Which solvable potential comes closest to a hollow Gaussian well?

In the continuum in three dimensions, H = −∇² + V(r) (ħ = 1, mass ½), with V(r) = −6r²e^(−r²). With n radial nodes, bound the level (n = 0, ℓ = 0) by pointwise comparison with solvable potentials. Errors, in brackets, are relative to the binding energy.

Bounds are rounded outwards (lower ones down, upper ones up). Errors and the gap come from the printed numbers.

Let U be V plus the centrifugal term. If U − W ≥ c everywhere, min–max puts each level above c plus W's level, and U − W ≤ c puts it below. Each c is proved in interval arithmetic, for rounded parameters. Only some of the forms tried are listed. On each side the last is the best, leaving aside any that barely improves on a simpler one. Errors are measured from the middle of the node count's interval.

For n = 0, ℓ = 0, U = −6r²e^(−r²), and a validated node count gives −0.4418 < E < −0.4417.
- The Pöschl–Teller form, W = α²s(s − 1)/sinh²(αr) − α²b(b + 1) sech²(αr), has the level −α²(b − s − 2n)² if b > s + 2n. With α = 0.63, s = 1 and b = 2.49: W = −3.44910069 sech²(0.63r) and U − W ≥ −0.0068, tightest at r ≈ 1.2 and ∞. Adding −(0.63·1.49)² ≈ −0.8812 gives E ≥ −0.888 (101%).
- Pöschl–Teller, with α = 0.7, s = 1.71 and b = 3.02: W = 0.594909/sinh²(0.7r) − 5.948796 sech²(0.7r) and U − W ≤ 0.6823, tightest at r ≈ 0.78 and 2.0. Adding −(0.7·1.31)² ≈ −0.8409 gives E ≤ −0.158 (64%).
The gap is 165%. This is how far the two best curves lie from U:
r | 0.45 | 0.9 | 1.5 | 2.5 | 4
probability inside r | 2% | 15% | 48% | 85% | 98%
Pöschl–Teller, below | 2.201 | 0.386 | 0.157 | 0.478 | 0.095
Pöschl–Teller, above | 2.080 | 0.063 | 0.171 | 0.154 | 0.604